Counting the bound states of the well r/(1 + r)⁴

In the continuum in three dimensions, H = −∇² + V(r) (ħ = 1, mass ½), with V(r) = −500r/(1 + r)⁴. For E = 0, −6 and −20, limit the number N(ℓ) of levels below E with angular momentum ℓ, and the total Σ(2ℓ + 1)N(ℓ).

Limits and their constants are rounded outwards to the digits shown (lower ones down, upper ones up), before being turned into whole counts. The tables' limits and the percentages come from the printed numbers.

In t = ln r, N(ℓ) counts the levels of −d²/dt² − q below −λ², where λ = ℓ + ½ and q = r²(E − V). At E = 0, q = 500r³/(1 + r)⁴, which peaks at r ≈ 3.0. As q ≤ 52.74 ≤ 7.5², only ℓ ≤ 6 can count (Hardy). Each nodal interval needs its own share of ∫q₊^p dt, where q₊ = max(q, 0) (Bargmann for p = 1, otherwise Glaser–Martin–Grosse–Thirring):
∫q₊ dt = 500/3 ≈ 166.67, times 1/2, gives N ≤ 83.34/λ
∫q₊² dt = 125000/21 ≈ 5952.4, times 3/16, gives N ≤ 1117/λ³
∫q₊⁴ dt = 3125000000/273 ≈ 1.1447×10⁷, times 945/8192, gives N ≤ 1321000/λ⁷
Solvable wells in t, with y ∝ r^b, give both limits. Pöschl and Teller's c + Ay/(1 + y)² has ⌈(√(A + b²/4) − 2√(λ² − c))/b − ½⌉ levels. A negative count means none. Interval arithmetic proves:
(a) Aimed at ℓ = 4, y = r/3.2 allows q ≥ −24.28 + 304y/(1 + y)², so N ≥ ⌈16.942 − 2√(λ² + 24.28)⌉.
(b) Aimed at ℓ = 0, y = (r/4.1)^(5/4) allows q ≥ −2.42 + 196y/(1 + y)², so N ≥ ⌈10.711 − 8√(λ² + 2.42)/5⌉.
(c) Aimed at ℓ = 4, y = (r/3.3)^(3/2) allows q ≤ 10.17 + 184y/(1 + y)², so N ≤ ⌈8.557 − 4√(λ² − 10.17)/3⌉ for λ² > 10.17.
(d) Aimed at ℓ = 0, y = (r/4.7)^(5/4) allows q ≤ 0.16 + 288y/(1 + y)², so N ≤ ⌈13.086 − 8√(λ² − 0.16)/5⌉.
The table has the three integral limits that depend on λ, which are to be rounded down, and the lettered ones, which are to be rounded up. Then come the range that all the limits prove, and the true N from a validated node count.
ℓ | p=1 | p=2 | p=4 | (a) | (b) | (c) | (d) | proved | N
0 | 166.7 | 8940 | 170000000 | 7.03 | 8.09 | none | 12.61 | 9–13 | 11
1 | 55.6 | 331 | 77400 | 6.64 | 7.25 | none | 10.78 | 8–11 | 9
2 | 33.4 | 71.5 | 2170 | 5.89 | 5.99 | none | 9.14 | 6–10 | 8
3 | 23.9 | 26.1 | 206 | 4.85 | 4.58 | 6.64 | 7.53 | 5–7 | 6
4 | 18.6 | 12.3 | 35.4 | 3.59 | 3.09 | 4.33 | 5.92 | 4–5 | 4
5 | 15.2 | 6.72 | 8.68 | 2.17 | 1.56 | 2.59 | 4.31 | 3 | 3
6 | 12.9 | 4.07 | 2.70 | 0.62 | 0.01 | 1.01 | 2.71 | 1–2 | 1
The total, 202, is bracketed by 9 + 24 + 30 + 35 + 36 + 33 + 13 = 180 and 13 + 33 + 50 + 49 + 45 + 33 + 26 = 249. For ℓ ≤ 6, Bargmann alone allows 1140, and all the integrals 857. Numerically, as λ rises from ½, N drops at λ ≈ 0.510, 1.203, 1.878, 2.539, 3.191, 3.834, 4.470, 5.100, 5.725, 6.345 and 6.961. These have Σλ ≈ 41.756 and Σλ³ ≈ 1116.1, which are 50% and 99.9% of their Lieb–Thirring limits, 83.34 and 1117.

At E = −6, q = 500r³/(1 + r)⁴ − 6r², which peaks at r ≈ 1.5 and vanishes at 0.0126 and 2.96. As q ≤ 29.71 ≤ 5.5², only ℓ ≤ 4 can count. The integrals are about 43.3201, 929.80 and 589940, so N ≤ 21.67/λ, 174.4/λ³ and 68060/λ⁷.
Morse's c + A(2y − y²) has ⌈(√A − √(λ² − c))/|b| − ½⌉ levels.
(a) Aimed at ℓ = 3, y = r/1.5 allows q ≥ −12.57 + 42(2y − y²), so N ≥ ⌈5.980 − √(λ² + 12.57)⌉.
(b) Aimed at ℓ = 0, y = (r/1.6)^(5/4) allows q ≥ −3.01 + 31(2y − y²), so N ≥ ⌈3.954 − 4√(λ² + 3.01)/5⌉.
(c) Aimed at ℓ = 3, y = (r/1.4)^(5/2) allows q ≤ 4.42 + 104y/(1 + y)², so N ≤ ⌈3.610 − 4√(λ² − 4.42)/5⌉ for λ² > 4.42.
(d) Aimed at ℓ = 0, y = (r/1.2)^(5/2) allows q ≤ 0.01 + 152y/(1 + y)², so N ≤ ⌈4.457 − 4√(λ² − 0.01)/5⌉.
ℓ | p=1 | p=2 | p=4 | (a) | (b) | (c) | (d) | proved | N
0 | 43.4 | 1400 | 8720000 | 2.39 | 2.50 | none | 4.07 | 3–5 | 3
1 | 14.5 | 51.7 | 3990 | 2.13 | 2.11 | none | 3.26 | 3–4 | 3
2 | 8.67 | 11.2 | 112 | 1.64 | 1.51 | 2.53 | 2.46 | 2–3 | 2
3 | 6.20 | 4.07 | 10.6 | 0.99 | 0.82 | 1.38 | 1.66 | 1–2 | 2
4 | 4.82 | 1.92 | 1.83 | 0.25 | 0.09 | 0.43 | 0.86 | 1 | 1
The total, 45, is bracketed by 3 + 9 + 10 + 7 + 9 = 38 and 5 + 12 + 15 + 14 + 9 = 55.

At E = −20, q = 500r³/(1 + r)⁴ − 20r², which peaks at r ≈ 0.88 and vanishes at 0.0483 and 1.46. As q ≤ 11.79 ≤ 3.5², only ℓ ≤ 2 can count. The integrals are about 13.533, 113.706 and 11241, so N ≤ 6.767/λ, 21.32/λ³ and 1297/λ⁷.
(a) Aimed at ℓ = 2, y = (r/0.88)^(5/4) allows q ≥ −5.29 + 17(2y − y²), so N ≥ ⌈2.798 − 4√(λ² + 5.29)/5⌉.
(b) Aimed at ℓ = 0, y = (r/0.92)^(3/2) allows q ≥ −1.22 + 12(2y − y²), so N ≥ ⌈1.809 − 2√(λ² + 1.22)/3⌉.
(c) Aimed at ℓ = 2, y = (r/0.83)³ allows q ≤ 1.17 + 44y/(1 + y)², so N ≤ ⌈1.767 − 2√(λ² − 1.17)/3⌉ for λ² > 1.17.
(d) Aimed at ℓ = 0, y = (r/0.75)³ allows q ≤ 0.11 + 56y/(1 + y)², so N ≤ ⌈2.045 − 2√(λ² − 0.11)/3⌉.
ℓ | p=1 | p=2 | p=4 | (a) | (b) | (c) | (d) | proved | N
0 | 13.6 | 171 | 167000 | 0.91 | 1.0007 | none | 1.80 | 2 | 2
1 | 4.52 | 6.32 | 75.92 | 0.60 | 0.56 | 1.08 | 1.07 | 1–2 | 1
2 | 2.71 | 1.37 | 2.13 | 0.08 | −0.02 | 0.27 | 0.40 | 1 | 1
The total, 10, is bracketed by 2 + 3 + 5 = 10 and 2 + 6 + 5 = 13.